Temple and Schur bounds for Fe₃Cr₂ as an edge-capped cubane

Sites 1, 2, 5 are Fe³⁺ (s = 5/2); sites 3, 4 are Cr³⁺ (s = 3/2). H = Σ J Sᵢ·Sⱼ over 8 bonds (model values, cm⁻¹):
J = 50 on 1–5, 2–5
J = 40 on 1–2, 1–3
J = 30 on 1–4, 2–3, 2–4
J = 6 on 3–4
Bound E(S), the lowest energy of total spin S, and find the ground state's spin.

Bounds are rounded outwards (lower ones down, upper ones up), and the squared elements w and the terms of Schur's sum are rounded up. Errors and differences come from the printed numbers.

With S(…) summing spins, H is H₀ = 6 S₃·S₄ + 30 S₂·S(3,4,5) + 40 S₁·S(2,3,4,5) plus V = −10 S₁·S₄ + 10 S₁·S₅ + 20 S₂·S₅. If S(3,4), S(3,4,5) and S(2,3,4,5) have spins a, b and c, H₀ has Kambe's levels ε = 3 a(a+1) − 15 b(b+1) − 5 c(c+1) + 20 S(S+1) − 328.75. Piece by piece,
  10 S₅·S(1,2) ≥ −10×(5/2)×(5 + 1) = −150
  −10 S₁·S₄ ≥ −10×(5/2)×(3/2) = −37.5
  10 S₂·S₅ ≥ −10×(5/2)×(5/2 + 1) = −87.5
Pairs in several pieces get their full J: 2×10 = 20 on 2–5. So V ≥ −150 − 37.5 − 87.5 = −275.

By Weyl, a sector's nth level is at least its nth ε − 275; ρ is this bound for n = 2. Its first Kambe state has ⟨H⟩ = η ≥ E, where each bond of V adds J × projection factors × the dot product of the groups it joins. V's squared elements w to other states follow from 6j symbols, and only nonzero ones are listed. Temple gives E ≥ η − Σw/(ρ − η) if η < ρ. The Schur complement gives E ≥ L if L < ρ and Σ w/(ε − 275 − L) ≤ η − L.

S = 1/2, 29 multiplets: (a, b, c) = (3, 11/2, 3) at ε = −874, (2, 9/2, 3) at −727, (3, 9/2, 3) at −709, (2, 9/2, 2) at −697, …
  η = −874 − 10×(39/88)×(−10) + 10×(65/88)×(−10) + 20×(5/11)×(−65/4) = −11564/11, between −1051.2728 and −1051.2727, and ρ = −1002.
  To (2, 9/2, 3) at −727: w = 10²×75/88 < 85.228
  To (3, 9/2, 3) at −709: w = (−5×10 − 10×10 + 12×20)²×15/968 < 125.52
  To (2, 9/2, 2) at −697: w = 10²×3/8 = 37.5
  To (3, 9/2, 2) at −679: w = (−10 − 2×10)²×15/88 < 153.41
  Temple: E ≥ −1051.2728 − 401.658/49.2727 ≥ −1059.43.
  Schur: L = −1056.51 works, as 85.228/54.51 + 125.52/72.51 + 37.5/84.51 + 153.41/102.51 ≤ 1.5636 + 1.7311 + 0.4438 + 1.4966 = 5.2351 ≤ 5.2372.

S = 3/2, 52 multiplets: (a, b, c) = (3, 11/2, 4) at ε = −854, (3, 11/2, 3) at −814, (2, 9/2, 4) at −707, (3, 9/2, 4) at −689, …
  η = −854 − 10×(141/440)×(−25/2) + 10×(47/88)×(−25/2) + 20×(5/11)×(−49/4) = −43651/44, between −992.069 and −992.068, and ρ = −1089.
  To (3, 11/2, 3) at −814: w = (−3×10 + 5×10)²×975/30976 < 12.6
  To (2, 9/2, 4) at −707: w = 10²×1365/1408 < 96.95
  To (3, 9/2, 4) at −689: w = (−5×10 − 10×10 + 16×20)²×273/15488 < 509.5
  To (2, 9/2, 3) at −667: w = 10²×1053/1408 < 74.79
  To (3, 9/2, 3) at −649: w = (−10 − 2×10)²×5265/15488 < 306
  Temple fails, as η ≥ ρ.
  Schur: L = −1089.15 works, as 12.6/0.15 + 96.95/107.15 + 509.5/125.15 + 74.79/147.15 + 306/165.15 ≤ 84 + 0.905 + 4.072 + 0.509 + 1.853 = 91.339 ≤ 97.081.

S = 5/2, 66 multiplets: (a, b, c) = (3, 11/2, 5) at ε = −804, (3, 11/2, 4) at −754, (3, 11/2, 3) at −714, (2, 9/2, 5) at −657, …
  η = −804 − 10×(57/220)×(−15) + 10×(19/44)×(−15) + 20×(5/11)×(−29/4) = −9854/11, between −895.819 and −895.818, and ρ = −1029.
  To (3, 11/2, 4) at −754: w = (−3×10 + 5×10)²×56/1089 < 20.57
  To (2, 9/2, 5) at −657: w = 10²×189/220 < 85.91
  To (3, 9/2, 5) at −639: w = (−10 − 2×10 + 4×20)²×189/484 < 976.3
  To (2, 9/2, 4) at −607: w = 10²×637/660 < 96.52
  To (3, 9/2, 4) at −589: w = (−10 − 2×10)²×637/1452 < 394.9
  Temple fails, as η ≥ ρ.
  Schur: L = −1029.18 works, as 20.57/0.18 + 85.91/97.18 + 976.3/115.18 + 96.52/147.18 + 394.9/165.18 ≤ 114.278 + 0.885 + 8.477 + 0.656 + 2.391 = 126.687 ≤ 133.361.

S = 7/2, 68 multiplets: (a, b, c) = (3, 11/2, 6) at ε = −724, (3, 11/2, 5) at −664, (3, 11/2, 4) at −614, (2, 9/2, 6) at −577, …
  η = −724 − 10×(69/308)×(−35/2) + 10×(115/308)×(−35/2) + 20×(5/11)×(−5/4) = −761.5, and ρ = −939.
  To (3, 11/2, 5) at −664: w = (−3×10 + 5×10)²×4725/85184 < 22.19
  To (2, 9/2, 6) at −577: w = 10²×225/352 < 63.93
  To (3, 9/2, 6) at −559: w = (−5×10 − 10×10 + 24×20)²×45/3872 < 1266
  To (2, 9/2, 5) at −517: w = 10²×2205/1936 < 113.9
  To (3, 9/2, 5) at −499: w = (−10 − 2×10)²×11025/21296 < 466
  Temple fails, as η ≥ ρ.
  Schur: L = −939.14 works, as 22.19/0.14 + 63.93/87.14 + 1266/105.14 + 113.9/147.14 + 466/165.14 ≤ 158.5 + 0.734 + 12.042 + 0.775 + 2.822 = 174.873 ≤ 177.64.

Diagonalization certifies −1053.20544 ≤ E(1/2) ≤ −1053.20543. Errors from that upper end, relative to η − E ≈ −1051.2727 + 1053.20543 = 1.93273, with Schur and Ritz keeping the lowest Kambe states exactly:
  Weyl: ≥ −1149 (4956%)
  Temple: ≥ −1059.43 (322%)
  1 state: ≥ −1056.51 (171%), ≤ −1051.2727 (100%)
  2 states: ≥ −1055.33 (110%), ≤ −1051.78 (74%)
  3 states: ≥ −1054.26 (55%), ≤ −1052.27 (48%)
  5 states: ≥ −1053.219 (0.70%), ≤ −1053.190 (0.80%)
  9 states: ≥ −1053.2090 (0.18%), ≤ −1053.2010 (0.23%)
  17 states: ≥ −1053.20545 (<0.01%), ≤ −1053.20541 (<0.01%)
Second-order perturbation theory, −1051.2727 − 85.228/147 − 125.52/165 − 37.5/177 − 153.41/195 ≈ −1053.61, is too low by 21% of η − E.

For other spins Weyl gives E(9/2) ≥ −889 from (3, 11/2, 7), E(11/2) ≥ −749 from (3, 11/2, 8), E(13/2) ≥ −489 from (3, 11/2, 8), and no less for the rest. That leaves S = 1/2 and 3/2 open. With every sector diagonalized, E(1/2) ≤ −1053.20543 and any other spin has E ≥ −998.875, so 1/2 is lowest, by at least 54.33043 cm⁻¹.